Three-index inequalities that P, Q and G leave violated

Example 1: the anion CHS⁻ (SMILES [CH-]=S), in 6-31G

The anion CHS⁻ (SMILES [CH-]=S). Its nuclei are fixed at these points, in Å:
C 0.184 1.134 0
S −0.015 −0.526 0
H −0.862 1.603 0
We keep 12 electrons in 18 localized RHF/6-31G orbitals, and freeze 12 core electrons. Filled in Hartree–Fock: 1 = sp(C), 2 = σ(C–S), 3 = πz(C–S), 4 = σ(C–H), 5 = s(S), 6 = p(S). Empty: 7 = σ*(C–S), 8 = πz*(C–S), 9 = σ*(C–H). Outer (empty, and beyond the valence shells): 10–13 = s, px, py, pz on C; 14–17 = s, px, py, pz on S; 18 = s on H.

H is the Hamiltonian in these orbitals, defined by its integrals rounded to doubles, and E₀ is its lowest singlet energy, in this finite basis and not the continuum. Energies are in millihartree, measured from the Hartree–Fock energy, rounded to −435.81599 hartree. Hartree–Fock means the solution that our iterations reach, which need not be the lowest. Bounds are proved, rounding errors included, and other numbers are only computed. The bounds are rounded outwards, and the windows between them come from the printed numbers. A solve can stop short of its optimum, usually by under 0.1 millihartree, so two solves of the same program can differ slightly.

A lower bound L comes from a semidefinite program that writes H − L as a sum of squares, plus terms that vanish at this electron number and spin. The P, Q and G conditions supply the squares O†O in which O is a sum of terms a_p a_q (P), of terms a†_p a†_q (Q), or of terms a†_p a_q and a constant (G). The T2′ condition supplies (C + u)†(C + u) + (C + v)(C + v)†, whose three-body parts cancel. Here C is a sum of cubic terms a†_p a_q a_r, and u and v are sums of single annihilators. The T1 condition supplies C†C + CC† with C a sum of terms a_p a_q a_r. For a singlet, T1 and T2′ each split by the spin of C, into a doublet and a quartet part. The quartet part of T2′ has no u or v, so it is plain T2. The dual program minimizes the energy over one- and two-electron density matrices that give the vanishing terms a zero mean and no allowed square a negative one. No real state need have these relaxed density matrices. A square's mean is a quadratic form in its coefficients, so each condition says that this form's matrix has no negative eigenvalue. To write it, we normal-order the terms with respect to Hartree–Fock, and count distinct products of spin-orbital operators as orthonormal.

An upper bound comes from a trial state, for which we try two or more choices of orbitals and starting point, suggested by a rough solve with the whole T2′ doublet, and keep the most promising. Apart from the bound, we compute the state's second-order perturbation correction, from a random sample of its terms if there are too many to sum.

A selected-CI trial state of about 1.9 million determinants in localized orbitals gives E₀ ≤ −157.1, and second-order perturbation theory would lower its energy by 0.05. P, Q and G give E₀ ≥ −209.1, so the window between the bounds is 52.0 wide.

We show by hand that no state has the relaxed density matrices of P, Q and G. Any C that is cubic in creators and annihilators has {C†, C} = C†C + CC† ≥ 0, and this anticommutator is at most a two-electron operator. To find short C that violate it, we take the terms that weigh most in the lowest eigenvectors of the T1 and T2 matrices, up to 900 for each spin and symmetry, and run a beam search over sums of up to four of them. Here are a few, picked for both violation and variety, with their coefficients rounded to integers. Spin orbitals are written as an orbital's number and a spin, n is a†a, and means are in thousandths. Everything is real, so ⟨{B†, A}⟩ = ⟨{A†, B}⟩.

Inequality 1 is of type T1, on 3 = πz(C–S), 8 = πz*(C–S) and 17 = outer pz(S).
Let C = a17↑ a8↑ a3↑.
{C†, C} = 1 − n3↑ − n8↑ − n17↑ + n3↑ n8↑ + n3↑ n17↑ + n8↑ n17↑
operator | trial state | relaxed
n3↑ | 960.6 | 952.7
n8↑ | 49.3 | 96.6
n17↑ | 4.5 | 8.5
n3↑ n8↑ | 16.7 | 51.4
n3↑ n17↑ | 0.8 | 0.8
n8↑ n17↑ | 0.1 | 1.9
At the relaxed density matrices:
⟨{C†, C}⟩ = 1000 − 952.7 − 96.6 − 8.5 + 51.4 + 0.8 + 1.9 = −3.7
That is negative, where the trial state gives 3.2. Imposing T1 on this triple of orbitals, with every choice of spins, raises the lower bound by 0.10.

Inequality 2 is of type T1, on 1 = sp(C), 6 = p(S) and 15 = outer px(S).
Let C = a15↑ a6↑ a1↑.
{C†, C} = 1 − n1↑ − n6↑ − n15↑ + n1↑ n6↑ + n1↑ n15↑ + n6↑ n15↑
operator | trial state | relaxed
n1↑ | 972.34 | 932.46
n6↑ | 989.40 | 965.78
n15↑ | 6.99 | 10.75
n1↑ n6↑ | 962.15 | 902.91
n1↑ n15↑ | 6.67 | 3.96
n6↑ n15↑ | 0.82 | 0.74
At the relaxed density matrices:
⟨{C†, C}⟩ = 1000 − 932.46 − 965.78 − 10.75 + 902.91 + 3.96 + 0.74 = −1.38
That is negative, where the trial state gives 0.91. Imposing T1 on this triple of orbitals, with every choice of spins, raises the lower bound by less than 0.01.

Inequality 3 is of type T1, on 3 = πz(C–S), 8 = πz*(C–S) and 17 = outer pz(S).
Let A = a17↑ a8↑ a3↓ and B = a17↑ a3↑ a8↓.
{A†, A} = 1 − n8↑ − n17↑ − n3↓ + n8↑ n17↑ + n3↓ n8↑ + n3↓ n17↑
{B†, B} = 1 − n3↑ − n17↑ − n8↓ + n3↑ n17↑ + n3↑ n8↓ + n8↓ n17↑
{A†, B} = a†8↑ a†3↓ a8↓ a3↑
operator | trial state | relaxed
n8↑ | 49.28 | 96.62
n17↑ | 4.48 | 8.53
n3↓ | 960.65 | 952.66
n8↑ n17↑ | 0.14 | 1.90
n3↓ n8↑ | 31.55 | 66.85
n3↓ n17↑ | 3.02 | 2.94
a†8↑ a†3↓ a8↓ a3↑ | 14.82 | 15.42
n3↑ | 960.65 | 952.66
n8↓ | 49.28 | 96.62
n3↑ n17↑ | 0.81 | 0.78
n3↑ n8↓ | 31.55 | 66.85
n8↓ n17↑ | 0.77 | 4.37
At the relaxed density matrices:
⟨{A†, A}⟩ = 1000 − 96.62 − 8.53 − 952.66 + 1.90 + 66.85 + 2.94 = 13.88
⟨{B†, B}⟩ = 1000 − 952.66 − 8.53 − 96.62 + 0.78 + 66.85 + 4.37 = 14.19
⟨{A†, B}⟩ = 15.42
Take C = A − B. Then ⟨{C†, C}⟩ = 13.88 + 14.19 − 2·15.42 = −2.77.
That is negative, where the trial state gives 9.38. Imposing T1 on these triples of orbitals, with every choice of spins, raises the lower bound by 0.11.

Inequality 4 is of type T2, on 1 = sp(C), 6 = p(S), 8 = πz*(C–S) and 15 = outer px(S).
Let A = a†8↓ a15↑ a6↑ and B = a†1↓ a15↑ a8↑.
{A†, A} = n8↓ + n6↑ n15↑ − n6↑ n8↓ − n8↓ n15↑
{B†, B} = n1↓ + n8↑ n15↑ − n1↓ n8↑ − n1↓ n15↑
{A†, B} = −a†6↑ a†1↓ a8↓ a8↑
operator | trial state | relaxed
n8↓ | 49.28 | 96.62
n6↑ n15↑ | 0.82 | 0.74
n6↑ n8↓ | 47.00 | 85.49
n8↓ n15↑ | 0.69 | 7.74
a†6↑ a†1↓ a8↓ a8↑ | 30.49 | 66.14
n1↓ | 972.34 | 932.46
n8↑ n15↑ | 0.50 | 5.15
n1↓ n8↑ | 34.42 | 48.70
n1↓ n15↑ | 6.68 | 4.94
At the relaxed density matrices:
⟨{A†, A}⟩ = 96.62 + 0.74 − 85.49 − 7.74 = 4.13
⟨{B†, B}⟩ = 932.46 + 5.15 − 48.70 − 4.94 = 883.97
⟨{A†, B}⟩ = −66.14
Take C = 15A + B. Then ⟨{C†, C}⟩ = 225·4.13 + 883.97 − 30·66.14 = −170.98.
That is negative, where the trial state gives 559.29. Imposing T2′ on these triples of orbitals, with every choice of spins and any u and v, raises the lower bound by less than 0.01.

Inequality 5 is of type T2, on 1 = sp(C), 3 = πz(C–S), 6 = p(S), 8 = πz*(C–S), 15 = outer px(S) and 17 = outer pz(S).
Let A = a†6↑ a8↑ a3↑, B = a†15↑ a17↑ a8↑ and D = a†1↑ a8↑ a3↑.
{A†, A} = n6↑ − n3↑ n6↑ + n3↑ n8↑ − n6↑ n8↑
{B†, B} = n15↑ − n8↑ n15↑ + n8↑ n17↑ − n15↑ n17↑
{D†, D} = n1↑ − n1↑ n3↑ − n1↑ n8↑ + n3↑ n8↑
{A†, B} = −a†3↑ a†15↑ a17↑ a6↑
{A†, D} = a†1↑ a6↑ − n3↑ a†1↑ a6↑ − n8↑ a†1↑ a6↑
{B†, D} = −a†1↑ a†17↑ a15↑ a3↑
operator | trial state | relaxed
n6↑ | 989.4 | 965.8
n3↑ n6↑ | 951.1 | 922.3
n3↑ n8↑ | 16.7 | 51.4
n6↑ n8↑ | 47.2 | 79.4
a†3↑ a†15↑ a17↑ a6↑ | −3.8 | −6.7
a†1↑ a6↑ | 5.7 | 26.4
n3↑ a†1↑ a6↑ | 5.5 | 27.0
n8↑ a†1↑ a6↑ | 4.0 | 20.6
n15↑ | 7.0 | 10.8
n8↑ n15↑ | 0.5 | 5.2
n8↑ n17↑ | 0.1 | 1.9
n15↑ n17↑ | 0.4 | 0.6
a†1↑ a†17↑ a15↑ a3↑ | 0.2 | 0.4
n1↑ | 972.3 | 932.5
n1↑ n3↑ | 934.8 | 901.5
n1↑ n8↑ | 34.3 | 48.8
At the relaxed density matrices:
⟨{A†, A}⟩ = 965.8 − 922.3 + 51.4 − 79.4 = 15.5
⟨{B†, B}⟩ = 10.8 − 5.2 + 1.9 − 0.6 = 6.9
⟨{D†, D}⟩ = 932.5 − 901.5 − 48.8 + 51.4 = 33.6
⟨{A†, B}⟩ = 6.7
⟨{A†, D}⟩ = 26.4 − 27.0 − 20.6 = −21.2
⟨{B†, D}⟩ = −0.4
Take C = 3A − 2B + 2D. Then ⟨{C†, C}⟩ = 9·15.5 + 4·6.9 + 4·33.6 − 12·6.7 − 12·21.2 + 8·0.4 = −30.1.
That is negative, where the trial state gives 85.0. Imposing T2′ on these triples of orbitals, with every choice of spins and any u and v, raises the lower bound by 0.07.

Inequality 6 is of type T1, on 3 = πz(C–S), 5 = s(S), 8 = πz*(C–S), 16 = outer py(S) and 17 = outer pz(S).
Let A = a8↑ a3↑ a17↓, B = a17↑ a3↑ a8↓, D = a17↑ a8↑ a3↓ and F = a16↑ a5↑ a17↓.
{A†, A} = 1 − n3↑ − n8↑ − n17↓ + n3↑ n8↑ + n3↑ n17↓ + n8↑ n17↓
{B†, B} = 1 − n3↑ − n17↑ − n8↓ + n3↑ n17↑ + n3↑ n8↓ + n8↓ n17↑
{D†, D} = 1 − n8↑ − n17↑ − n3↓ + n8↑ n17↑ + n3↓ n8↑ + n3↓ n17↑
{F†, F} = 1 − n5↑ − n16↑ − n17↓ + n5↑ n16↑ + n5↑ n17↓ + n16↑ n17↓
{A†, B} = a†8↑ a†17↓ a8↓ a17↑
{A†, D} = −a†3↑ a†17↓ a3↓ a17↑
{A†, F} = a†3↑ a†8↑ a16↑ a5↑
{B†, D} = a†3↑ a†8↓ a3↓ a8↑
{B†, F} = 0
{D†, F} = 0
operator | trial state | relaxed
n3↑ | 960.65 | 952.66
n8↑ | 49.28 | 96.62
n17↓ | 4.48 | 8.53
n3↑ n8↑ | 16.72 | 51.43
n3↑ n17↓ | 3.02 | 2.94
n8↑ n17↓ | 0.77 | 4.37
a†8↑ a†17↓ a8↓ a17↑ | 0.64 | 2.47
a†3↑ a†17↓ a3↓ a17↑ | 2.21 | 2.17
a†3↑ a†8↑ a16↑ a5↑ | 0.33 | 1.59
n17↑ | 4.48 | 8.53
n8↓ | 49.28 | 96.62
n3↑ n17↑ | 0.81 | 0.78
n3↑ n8↓ | 31.55 | 66.85
n8↓ n17↑ | 0.77 | 4.37
a†3↑ a†8↓ a3↓ a8↑ | 14.82 | 15.42
n3↓ | 960.65 | 952.66
n8↑ n17↑ | 0.14 | 1.90
n3↓ n8↑ | 31.55 | 66.85
n3↓ n17↑ | 3.02 | 2.94
n5↑ | 990.78 | 985.72
n16↑ | 3.12 | 7.16
n5↑ n16↑ | 1.77 | 3.02
n5↑ n17↓ | 3.51 | 3.63
n16↑ n17↓ | 0.33 | 1.44
At the relaxed density matrices:
⟨{A†, A}⟩ = 1000 − 952.66 − 96.62 − 8.53 + 51.43 + 2.94 + 4.37 = 0.93
⟨{B†, B}⟩ = 1000 − 952.66 − 8.53 − 96.62 + 0.78 + 66.85 + 4.37 = 14.19
⟨{D†, D}⟩ = 1000 − 96.62 − 8.53 − 952.66 + 1.90 + 66.85 + 2.94 = 13.88
⟨{F†, F}⟩ = 1000 − 985.72 − 7.16 − 8.53 + 3.02 + 3.63 + 1.44 = 6.68
⟨{A†, B}⟩ = 2.47
⟨{A†, D}⟩ = −2.17
⟨{A†, F}⟩ = 1.59
⟨{B†, D}⟩ = 15.42
Take C = 4A − 4B + 4D − F. Then ⟨{C†, C}⟩ = 16·0.93 + 16·14.19 + 16·13.88 + 6.68 − 32·2.47 − 32·2.17 − 8·1.59 − 32·15.42 = −183.96.
That is negative, where the trial state gives 161.07. Imposing T1 on these triples of orbitals, with every choice of spins, raises the lower bound by 0.13.

Now we try longer operators. For each condition below we find the lowest eigenvector of its whole matrix at the relaxed density matrices of P, Q and G. We rank its cubic terms by their squared coefficient times their diagonal element's height above that eigenvalue. We take the highest, with every choice of spins on the same orbitals, and impose the condition on those alone, with any u and v for T2′. The eigenvalues are those of that smaller matrix, in thousandths. A negative eigenvalue is a violation, and any above −0.05 is shown as 0.

T2′ doublet:
cubic terms | lowest eigenvalue | fifth | E₀ ≥ | gain
13 | 0 | 0 | −209.1 | 0.0
48 | −10.7 | 0 | −208.0 | 1.1
167 | −24.3 | −4.4 | −202.9 | 6.2
446 | −32.3 | −11.7 | −191.8 | 17.3
1380 | −35.9 | −18.5 | −174.5 | 34.6
5832 (all) | −36.7 | −27.8 | −158.9 | 50.2

Example 2: H₂ beside thioformaldehyde, 2.05 Å apart (singlet), in 6-31G

The definitions and methods carry over from above, with every symbol now referring to this example.

H₂ beside thioformaldehyde, stacked in parallel 2.05 Å apart (atoms 1 to 2 are the first one's). Its nuclei are fixed at these points, in Å:
H1 −0.388 −1.892 0
H2 0.388 −1.892 0
C 1.023 0.158 0
S −0.582 0.158 0
H5 1.59 0.158 −0.922
H6 1.59 0.158 0.922
We keep 14 electrons in 24 localized RHF/6-31G orbitals, and freeze 12 core electrons. Filled in Hartree–Fock: 1 = σ(H1–H2), 2 = σ(C–S), 3 = π(C–S), 4 = σ(C–H5), 5 = σ(C–H6), 6 = s(S), 7 = pz(S). Empty: 8 = σ*(H1–H2), 9 = σ*(C–S), 10 = π*(C–S), 11 = σ*(C–H5), 12 = σ*(C–H6). Outer (empty, and beyond the valence shells): 13 = s on H1; 14 = s on H2; 15–18 = s, px, py, pz on C; 19–22 = s, px, py, pz on S; 23 = s on H5; 24 = s on H6.

Energies are in millihartree, measured from the Hartree–Fock energy, rounded to −437.51888 hartree.

A selected-CI trial state of about 1.9 million determinants in localized orbitals gives E₀ ≤ −208.1, and second-order perturbation theory would lower its energy by 0.29. P, Q and G give E₀ ≥ −263.4, so the window between the bounds is 55.3 wide.

Inequality 1 is of type T1, on 1 = σ(H1–H2), 3 = π(C–S), 8 = σ*(H1–H2) and 10 = π*(C–S).
Let A = a10↑ a8↑ a1↑ and B = a10↑ a8↑ a3↑.
{A†, A} = 1 − n1↑ − n8↑ − n10↑ + n1↑ n8↑ + n1↑ n10↑ + n8↑ n10↑
{B†, B} = 1 − n3↑ − n8↑ − n10↑ + n3↑ n8↑ + n3↑ n10↑ + n8↑ n10↑
{A†, B} = −a†1↑ a3↑ + n8↑ a†1↑ a3↑ + n10↑ a†1↑ a3↑
operator | trial state | relaxed
n1↑ | 981.58 | 976.37
n8↑ | 14.57 | 17.85
n10↑ | 67.52 | 88.31
n1↑ n8↑ | 0.71 | 1.85
n1↑ n10↑ | 64.44 | 81.58
n8↑ n10↑ | 1.13 | 2.34
a†1↑ a3↑ | −10.98 | −18.57
n8↑ a†1↑ a3↑ | −0.34 | −0.23
n10↑ a†1↑ a3↑ | −9.44 | −11.69
n3↑ | 931.61 | 917.52
n3↑ n8↑ | 13.00 | 14.82
n3↑ n10↑ | 6.60 | 14.79
At the relaxed density matrices:
⟨{A†, A}⟩ = 1000 − 976.37 − 17.85 − 88.31 + 1.85 + 81.58 + 2.34 = 3.24
⟨{B†, B}⟩ = 1000 − 917.52 − 17.85 − 88.31 + 14.82 + 14.79 + 2.34 = 8.27
⟨{A†, B}⟩ = 18.57 − 0.23 − 11.69 = 6.65
Take C = 3A − 2B. Then ⟨{C†, C}⟩ = 9·3.24 + 4·8.27 − 12·6.65 = −17.56.
That is negative, where the trial state gives 37.21. Imposing T1 on these triples of orbitals, with every choice of spins, raises the lower bound by 0.01.

Inequality 2 is of type T2, on 1 = σ(H1–H2), 3 = π(C–S) and 10 = π*(C–S).
Let A = a†1↓ a10↑ a1↑, B = a†1↓ a10↑ a3↑ and D = a†3↓ a10↑ a1↑.
{A†, A} = n1↓ + n1↑ n10↑ − n1↑ n1↓ − n1↓ n10↑
{B†, B} = n1↓ + n3↑ n10↑ − n1↓ n3↑ − n1↓ n10↑
{D†, D} = n3↓ + n1↑ n10↑ − n1↑ n3↓ − n3↓ n10↑
{A†, B} = n10↑ a†1↑ a3↑ − n1↓ a†1↑ a3↑
{A†, D} = a†3↓ a1↓ − n1↑ a†3↓ a1↓ − n10↑ a†3↓ a1↓
{B†, D} = −a†3↑ a†3↓ a1↓ a1↑
operator | trial state | relaxed
n1↓ | 981.58 | 976.37
n1↑ n10↑ | 64.44 | 81.58
n1↑ n1↓ | 978.96 | 971.14
n1↓ n10↑ | 64.80 | 82.58
n10↑ a†1↑ a3↑ | −9.44 | −11.69
n1↓ a†1↑ a3↑ | −10.13 | −18.32
a†3↓ a1↓ | −10.98 | −18.57
n1↑ a†3↓ a1↓ | −10.13 | −18.32
n10↑ a†3↓ a1↓ | −8.51 | −10.61
n3↑ n10↑ | 6.60 | 14.79
n1↓ n3↑ | 915.79 | 898.35
a†3↑ a†3↓ a1↓ a1↑ | 2.31 | 2.42
n3↓ | 931.61 | 917.52
n1↑ n3↓ | 915.79 | 898.35
n3↓ n10↑ | 15.02 | 22.24
At the relaxed density matrices:
⟨{A†, A}⟩ = 976.37 + 81.58 − 971.14 − 82.58 = 4.23
⟨{B†, B}⟩ = 976.37 + 14.79 − 898.35 − 82.58 = 10.23
⟨{D†, D}⟩ = 917.52 + 81.58 − 898.35 − 22.24 = 78.51
⟨{A†, B}⟩ = −11.69 + 18.32 = 6.63
⟨{A†, D}⟩ = −18.57 + 18.32 + 10.61 = 10.36
⟨{B†, D}⟩ = −2.42
Take C = 5A − 3B − D. Then ⟨{C†, C}⟩ = 25·4.23 + 9·10.23 + 78.51 − 30·6.63 − 10·10.36 − 6·2.42 = −40.69.
That is negative, where the trial state gives 78.89. Imposing T2′ on these triples of orbitals, with every choice of spins and any u and v, raises the lower bound by 0.01.

Inequality 3 is of type T1, on 1 = σ(H1–H2), 2 = σ(C–S), 3 = π(C–S), 8 = σ*(H1–H2), 9 = σ*(C–S) and 10 = π*(C–S).
Let A = a8↑ a3↑ a1↑, B = a10↑ a3↑ a1↑ and D = a9↑ a2↑ a1↑.
{A†, A} = 1 − n1↑ − n3↑ − n8↑ + n1↑ n3↑ + n1↑ n8↑ + n3↑ n8↑
{B†, B} = 1 − n1↑ − n3↑ − n10↑ + n1↑ n3↑ + n1↑ n10↑ + n3↑ n10↑
{D†, D} = 1 − n1↑ − n2↑ − n9↑ + n1↑ n2↑ + n1↑ n9↑ + n2↑ n9↑
{A†, B} = −a†8↑ a10↑ + n1↑ a†8↑ a10↑ + n3↑ a†8↑ a10↑
{A†, D} = a†3↑ a†8↑ a9↑ a2↑
{B†, D} = a†3↑ a†10↑ a9↑ a2↑
operator | trial state | relaxed
n1↑ | 981.58 | 976.37
n3↑ | 931.61 | 917.52
n8↑ | 14.57 | 17.85
n1↑ n3↑ | 914.50 | 896.00
n1↑ n8↑ | 0.71 | 1.85
n3↑ n8↑ | 13.00 | 14.82
a†8↑ a10↑ | 5.23 | 11.34
n1↑ a†8↑ a10↑ | 4.24 | 10.08
n3↑ a†8↑ a10↑ | 1.11 | 6.20
a†3↑ a†8↑ a9↑ a2↑ | 0.04 | 0.26
n10↑ | 67.52 | 88.31
n1↑ n10↑ | 64.44 | 81.58
n3↑ n10↑ | 6.60 | 14.79
a†3↑ a†10↑ a9↑ a2↑ | −0.72 | −1.60
n2↑ | 984.85 | 981.69
n9↑ | 16.25 | 21.02
n1↑ n2↑ | 966.75 | 961.98
n1↑ n9↑ | 15.85 | 16.66
n2↑ n9↑ | 5.33 | 4.64
At the relaxed density matrices:
⟨{A†, A}⟩ = 1000 − 976.37 − 917.52 − 17.85 + 896.00 + 1.85 + 14.82 = 0.93
⟨{B†, B}⟩ = 1000 − 976.37 − 917.52 − 88.31 + 896.00 + 81.58 + 14.79 = 10.17
⟨{D†, D}⟩ = 1000 − 976.37 − 981.69 − 21.02 + 961.98 + 16.66 + 4.64 = 4.20
⟨{A†, B}⟩ = −11.34 + 10.08 + 6.20 = 4.94
⟨{A†, D}⟩ = 0.26
⟨{B†, D}⟩ = −1.60
Take C = 4A − 2B − D. Then ⟨{C†, C}⟩ = 16·0.93 + 4·10.17 + 4.20 − 16·4.94 − 8·0.26 − 4·1.60 = −27.76.
That is negative, where the trial state gives 26.65. Imposing T1 on these triples of orbitals, with every choice of spins, raises the lower bound by 0.01.

Inequality 4 is of type T2, on 1 = σ(H1–H2), 2 = σ(C–S) and 3 = π(C–S).
Let A = a†1↓ a3↑ a1↑, B = a†3↓ a3↑ a1↑ and D = a†2↓ a2↑ a1↑.
{A†, A} = n1↓ + n1↑ n3↑ − n1↑ n1↓ − n1↓ n3↑
{B†, B} = n3↓ + n1↑ n3↑ − n1↑ n3↓ − n3↑ n3↓
{D†, D} = n2↓ + n1↑ n2↑ − n1↑ n2↓ − n2↑ n2↓
{A†, B} = a†3↓ a1↓ − n1↑ a†3↓ a1↓ − n3↑ a†3↓ a1↓
{A†, D} = −a†3↑ a†2↓ a1↓ a2↑
{B†, D} = −a†3↑ a†2↓ a3↓ a2↑
operator | trial state | relaxed
n1↓ | 981.58 | 976.37
n1↑ n3↑ | 914.50 | 896.00
n1↑ n1↓ | 978.96 | 971.14
n1↓ n3↑ | 915.79 | 898.35
a†3↓ a1↓ | −10.98 | −18.57
n1↑ a†3↓ a1↓ | −10.13 | −18.32
n3↑ a†3↓ a1↓ | −2.87 | −8.84
a†3↑ a†2↓ a1↓ a2↑ | 0.38 | 0.77
n3↓ | 931.61 | 917.52
n1↑ n3↓ | 915.79 | 898.35
n3↑ n3↓ | 914.11 | 893.63
a†3↑ a†2↓ a3↓ a2↑ | 3.10 | 5.58
n2↓ | 984.85 | 981.69
n1↑ n2↑ | 966.75 | 961.98
n1↑ n2↓ | 966.82 | 962.28
n2↑ n2↓ | 974.40 | 973.39
At the relaxed density matrices:
⟨{A†, A}⟩ = 976.37 + 896.00 − 971.14 − 898.35 = 2.88
⟨{B†, B}⟩ = 917.52 + 896.00 − 898.35 − 893.63 = 21.54
⟨{D†, D}⟩ = 981.69 + 961.98 − 962.28 − 973.39 = 8.00
⟨{A†, B}⟩ = −18.57 + 18.32 + 8.84 = 8.59
⟨{A†, D}⟩ = −0.77
⟨{B†, D}⟩ = −5.58
Take C = 4A − 2B − D. Then ⟨{C†, C}⟩ = 16·2.88 + 4·21.54 + 8.00 − 16·8.59 + 8·0.77 − 4·5.58 = −13.36.
That is negative, where the trial state gives 54.82. Imposing T2′ on these triples of orbitals, with every choice of spins and any u and v, raises the lower bound by less than 0.01.

Inequality 5 is of type T2, on 2 = σ(C–S), 5 = σ(C–H6), 6 = s(S), 9 = σ*(C–S) and 10 = π*(C–S).
Let A = a†10↑ a9↑ a2↑, B = a†10↓ a2↓ a9↑, D = a†10↑ a9↑ a6↑ and F = a†10↑ a9↑ a5↑.
{A†, A} = n10↑ + n2↑ n9↑ − n2↑ n10↑ − n9↑ n10↑
{B†, B} = n10↓ + n2↓ n9↑ − n9↑ n10↓ − n2↓ n10↓
{D†, D} = n10↑ + n6↑ n9↑ − n6↑ n10↑ − n9↑ n10↑
{F†, F} = n10↑ + n5↑ n9↑ − n5↑ n10↑ − n9↑ n10↑
{A†, B} = −a†2↑ a†10↓ a2↓ a10↑
{A†, D} = n9↑ a†2↑ a6↑ − n10↑ a†2↑ a6↑
{A†, F} = n9↑ a†2↑ a5↑ − n10↑ a†2↑ a5↑
{B†, D} = −a†10↑ a†2↓ a10↓ a6↑
{B†, F} = −a†10↑ a†2↓ a10↓ a5↑
{D†, F} = n9↑ a†6↑ a5↑ − n10↑ a†6↑ a5↑
operator | trial state | relaxed
n10↑ | 67.52 | 88.31
n2↑ n9↑ | 5.33 | 4.64
n2↑ n10↑ | 64.34 | 82.54
n9↑ n10↑ | 2.93 | 7.59
a†2↑ a†10↓ a2↓ a10↑ | −1.52 | −2.97
n9↑ a†2↑ a6↑ | 3.58 | 4.57
n10↑ a†2↑ a6↑ | 1.35 | 1.94
n9↑ a†2↑ a5↑ | 1.19 | 1.34
n10↑ a†2↑ a5↑ | 0.04 | −1.66
n10↓ | 67.52 | 88.31
n2↓ n9↑ | 11.00 | 10.47
n9↑ n10↓ | 5.50 | 12.12
n2↓ n10↓ | 64.34 | 82.54
a†10↑ a†2↓ a10↓ a6↑ | 0.32 | 0.97
a†10↑ a†2↓ a10↓ a5↑ | 0.19 | 1.23
n6↑ n9↑ | 13.47 | 12.01
n6↑ n10↑ | 64.56 | 79.25
n9↑ a†6↑ a5↑ | −0.28 | 0.36
n10↑ a†6↑ a5↑ | 0.24 | 1.68
n5↑ n9↑ | 15.17 | 13.75
n5↑ n10↑ | 65.29 | 77.40
At the relaxed density matrices:
⟨{A†, A}⟩ = 88.31 + 4.64 − 82.54 − 7.59 = 2.82
⟨{B†, B}⟩ = 88.31 + 10.47 − 12.12 − 82.54 = 4.12
⟨{D†, D}⟩ = 88.31 + 12.01 − 79.25 − 7.59 = 13.48
⟨{F†, F}⟩ = 88.31 + 13.75 − 77.40 − 7.59 = 17.07
⟨{A†, B}⟩ = 2.97
⟨{A†, D}⟩ = 4.57 − 1.94 = 2.63
⟨{A†, F}⟩ = 1.34 + 1.66 = 3.00
⟨{B†, D}⟩ = −0.97
⟨{B†, F}⟩ = −1.23
⟨{D†, F}⟩ = 0.36 − 1.68 = −1.32
Take C = 4A − 3B − D − F. Then ⟨{C†, C}⟩ = 16·2.82 + 9·4.12 + 13.48 + 17.07 − 24·2.97 − 8·2.63 − 8·3.00 − 6·0.97 − 6·1.23 − 2·1.32 = −19.41.
That is negative, where the trial state gives 127.75. Imposing T2′ on these triples of orbitals, with every choice of spins and any u and v, raises the lower bound by 0.01.

Now we try longer operators.

T1 doublet:
cubic terms | lowest eigenvalue | fifth | E₀ ≥ | gain
13 | −2.2 | 0 | −263.3 | 0.1
38 | −5.2 | 0 | −263.0 | 0.4
133 | −7.7 | −1.8 | −262.1 | 1.3
394 | −9.1 | −4.4 | −260.4 | 3.0
1378 | −9.6 | −6.7 | −256.3 | 7.1
4600 (all) | −9.7 | −8.7 | −247.3 | 16.1

T2 quartet:
cubic terms | lowest eigenvalue | fifth | E₀ ≥ | gain
10 | 0 | 0 | −263.4 | 0.0
30 | −1.9 | 0 | −263.3 | 0.1
100 | −6.6 | −0.6 | −262.8 | 0.6
300 | −8.5 | −2.6 | −261.5 | 1.9
1000 | −9.4 | −4.6 | −257.6 | 5.8
3000 | −9.6 | −6.4 | −251.2 | 12.2
6624 (all) | −9.7 | −8.1 | −242.7 | 20.7

T2′ doublet:
cubic terms | lowest eigenvalue | fifth | E₀ ≥ | gain
15 | −4.3 | 0 | −263.1 | 0.3
52 | −13.0 | 0 | −261.6 | 1.8
165 | −20.2 | −2.7 | −258.4 | 5.0
449 | −25.9 | −8.6 | −249.3 | 14.1
1480 | −29.8 | −14.9 | −237.7 | 25.7
4218 | −31.5 | −18.1 | −223.1 | 40.3
13824 (all) | −31.9 | −23.0 | −210.1 | 53.3